From DQ towards DQG, one inequality at a time: doublet LiSi, (5e, 8o)

The bond length is set to 2.58 Å. H is the Coulomb Hamiltonian of 5 electrons in the 8 natural orbitals of a ²B₁ CASSCF/cc-pVDZ solution, with 6 inner orbitals (4 a₁, 1 b₁, 1 b₂) kept full. This finite model is defined by its integrals in double precision, and its lower bounds say nothing about the continuum.

Orbitals (C2v labels; main atomic weights; outer means beyond the valence shells):
1 (a₁): σ; Si 3s 84%, Li 2s 11%
2 (a₁): σ; Si 3p 71%, Li 2s 16%
3 (b₁), 4 (b₂): Si 3pπ
5 (a₁): σ*; Li 2s 57%, Si 3p 24%, non-valence 14%
6 (b₂), 7 (b₁): outer Si dπ
8 (a₁): outer Si d

The determinant Φ with occupations |22100000⟩ and unpaired spins up lies at −296.2869 hartree. E is H's lowest doublet eigenvalue, in millihartree (mEh) from there, and −E will be called the correlation energy. Starting from the DQ lower bound, how much does each short violated inequality of type G buy?

Energy bounds are rounded outwards (lower ones down, upper ones up). The gaps and percentages that follow come from the printed numbers.

⟨H⟩ is linear in the one- and two-electron density matrices (the moments), so its minimum under conditions that every state obeys is a lower bound, here certified in interval arithmetic. The minimizing moments are called the optimum. With annihilators a, occupations n = a†a and their total N, ⟨B†B⟩ ≥ 0 for any linear combination B of monomials aa (D), a†a† (Q) or a†a (G). With S_z = S = 1/2, the sum rules are ⟨X(N↑ − 3)⟩ = ⟨X(N↓ − 2)⟩ = ⟨XS₊⟩ = 0 for X = 1 or a†a.

Full CI (252 ²B₁ functions) gives a state Ψ with the leading weights |22100000⟩ 0.914, |20120000⟩ 0.013, |20102000⟩ 0.013, |11110100⟩ 0.012, |02120000⟩ 0.010, |11200010⟩ 0.0048 and occupations 1.938, 1.900, 0.998, 0.065, 0.042, 0.021, 0.020, 0.016. Ψ proves E ≤ −62.72 and is numerically exact, so a lower bound's gap to that is its own slack. DQ gives E ≥ −252.0, a gap of 302% of the correlation energy, and DQG gives E ≥ −75.42 (20%, in 0.7 s). Each step below finds a few monomials that expose a violation in the last optimum, imposes the condition on all their combinations (a small block of its matrix), and minimizes again. Progress is given as a share of the way from DQ to DQG. Moments are uncertified, and those of the DQ optimum include the occupations 1.749, 1.425, 0.877, 0.416, 0.142, 0.159, 0.135, 0.097.

Step 1. The optimum violates G on orbitals 1, 2 [σ]. For B = a†₁↑a₂↑, B†B = (1−n₁↑)n₂↑ = n₂↑ − n₁↑n₂↑ has the mean 0.025 in Ψ, but −0.132 in that optimum. Then E ≥ −249.8, up by 2.2, and 1.2% of the way.

Step 2. The optimum violates G on orbital 3 [Si 3pπ]. For B = a†₃↑a₃↓, B†B = (1−n₃↑)n₃↓ = n₃↓ − n₃↑n₃↓ has the mean 0.005 in Ψ, but −0.065 in that optimum. Then E ≥ −248.8, up by 1.0, and 1.8% of the way.

Step 3. The optimum violates G on orbitals 1, 2 [σ]. For B = a†₁↓a₂↑, B†B = (1−n₁↓)n₂↑ = n₂↑ − n₁↓n₂↑ has the mean 0.021 in Ψ, but −0.051 in that optimum. Then E ≥ −248.0, up by 0.8, and 2.3% of the way.

Step 4. The optimum violates G on orbitals 1, 2 [σ], 4 [Si 3pπ] and 6 [outer Si dπ]. Take B₁ = a†₂↑a₁↑ and B₂ = a†₄↑a₆↑.
rounded mean of | Ψ | after step 3
B₁†B₁ = n₁↑(1−n₂↑) = n₁↑ − n₁↑n₂↑ | 0.049 | 0.098
B₂†B₂ = (1−n₄↑)n₆↑ = n₆↑ − n₄↑n₆↑ | 0.010 | 0.040
B₁†B₂ = a†₁↑a₂↑a†₄↑a₆↑ = a†₁↑a†₄↑a₆↑a₂↑ | 0.005 | 0.130
In the last column the cross term's size exceeds the Cauchy–Schwarz limit √(0.098×0.040) = 0.063. For B = B₁ − B₂, ⟨B†B⟩ = 0.098 + 0.040 − 2×0.130 = −0.122, against 0.049 in Ψ. Then E ≥ −246.7, up by 1.3, and 3.0% of the way.

Step 5. The optimum violates G on orbitals 1, 2 [σ], 4 [Si 3pπ] and 6 [outer Si dπ]. Take B₁ = a†₄↑a₆↓ and B₂ = a†₁↑a₂↓.
rounded mean of | Ψ | after step 4
B₁†B₁ = (1−n₄↑)n₆↓ = n₆↓ − n₄↑n₆↓ | 0.004 | −0.016
B₂†B₂ = (1−n₁↑)n₂↓ = n₂↓ − n₁↑n₂↓ | 0.017 | −0.029
B₁†B₂ = a†₆↓a₄↑a†₁↑a₂↓ = a†₁↑a†₆↓a₄↑a₂↓ | 0.004 | −0.073
The last column's −0.029 for B₂ is already impossible, and the cross term makes it worse. For B = B₁ + B₂, ⟨B†B⟩ = −0.016 − 0.029 − 2×0.073 = −0.191, against 0.029 in Ψ. Then E ≥ −244.0, up by 2.7, and 4.5% of the way.

Step 6. The optimum violates G on orbitals 1 [σ] and 3 [Si 3pπ]. For B = a†₁↑a₃↑, B†B = (1−n₁↑)n₃↑ = n₃↑ − n₁↑n₃↑ has the mean 0.026 in Ψ, but −0.073 in that optimum. Then E ≥ −242.6, up by 1.4, and 5.3% of the way.

Step 7. The optimum violates G on orbital 4 [Si 3pπ]. For B = a†₄↑a₄↓, B†B = (1−n₄↑)n₄↓ = n₄↓ − n₄↑n₄↓ has the mean 0.007 in Ψ, but −0.067 in that optimum. Then E ≥ −242.1, up by 0.5, and 5.6% of the way.

Step 8. The optimum violates G on orbitals 1, 2 [σ], 3 [Si 3pπ] and 7 [outer Si dπ]. Take B₁ = a†₂↓a₇↓ and B₂ = a†₁↑a₃↑.
rounded mean of | Ψ | after step 7
B₁†B₁ = (1−n₂↓)n₇↓ = n₇↓ − n₂↓n₇↓ | 0.005 | 0.038
B₂†B₂ = (1−n₁↑)n₃↑ = n₃↑ − n₁↑n₃↑ | 0.026 | 0.000
B₁†B₂ = a†₇↓a₂↓a†₁↑a₃↑ = −a†₁↑a†₇↓a₃↑a₂↓ | 0.000 | 0.087
In the last column B₂ has a mean square of about zero, which by Cauchy–Schwarz leaves no room for such a cross term. For B = B₁ − B₂, ⟨B†B⟩ = 0.038 + 0.000 − 2×0.087 = −0.136, against 0.031 in Ψ. Then E ≥ −240.0, up by 2.1, and 6.8% of the way.

Step 9. The optimum violates G on orbitals 1 [σ], 3 [Si 3pπ] and 8 [outer Si d]. Take B₁ = a†₁↑a₈↓ and B₂ = a†₃↑a₃↓.
rounded mean of | Ψ | after step 8
B₁†B₁ = (1−n₁↑)n₈↓ = n₈↓ − n₁↑n₈↓ | 0.002 | 0.013
B₂†B₂ = (1−n₃↑)n₃↓ = n₃↓ − n₃↑n₃↓ | 0.005 | 0.000
B₁†B₂ = a†₈↓a₁↑a†₃↑a₃↓ = −a†₃↑a†₈↓a₃↓a₁↑ | −0.001 | −0.071
In the last column B₂ has a mean square of about zero, which by Cauchy–Schwarz leaves no room for such a cross term. For B = B₁ + B₂, ⟨B†B⟩ = 0.013 + 0.000 − 2×0.071 = −0.129, against 0.005 in Ψ. Then E ≥ −237.0, up by 3.0, and 8.5% of the way.

Step 10. The optimum violates G on orbitals 1 [σ] and 4 [Si 3pπ]. Take B₁ = a†₄↓a₁↓ and B₂ = a†₁↑a₄↑.
rounded mean of | Ψ | after step 9
B₁†B₁ = n₁↓(1−n₄↓) = n₁↓ − n₁↓n₄↓ | 0.950 | 0.799
B₂†B₂ = (1−n₁↑)n₄↑ = n₄↑ − n₁↑n₄↑ | 0.017 | 0.003
B₁†B₂ = a†₁↓a₄↓a†₁↑a₄↑ = a†₁↑a†₁↓a₄↓a₄↑ | −0.102 | −0.243
In the last column the cross term's size exceeds the Cauchy–Schwarz limit √(0.799×0.003) = 0.049. For B = B₁ + 3B₂, ⟨B†B⟩ = 0.799 + 9×0.003 − 6×0.243 = −0.632, against 0.491 in Ψ. Then E ≥ −236.2, up by 0.8, and 8.9% of the way.

Some later steps, taken in the same way:
step | type | the block's lowest eigenvalue | E ≥ | of the way | gap over −E
15 | G | −0.039 | −229.9 | 13% | 267%
20 | G | −0.060 | −219.7 | 18% | 250%
30 | G | −0.030 | −213.2 | 22% | 240%
40 | G | −0.031 | −207.3 | 25% | 231%

At step 10, withdrawing the block of step 1, 2, 3, 4, 5, 6, 7, 8, 9 or 10 would cost 3.2, under 0.1, under 0.1, 1.9, 4.4, under 0.1, 0.5, 3.4, 3.0 or 0.8 mEh. After step 40, the whole matrix still has an eigenvalue of −0.37 in G.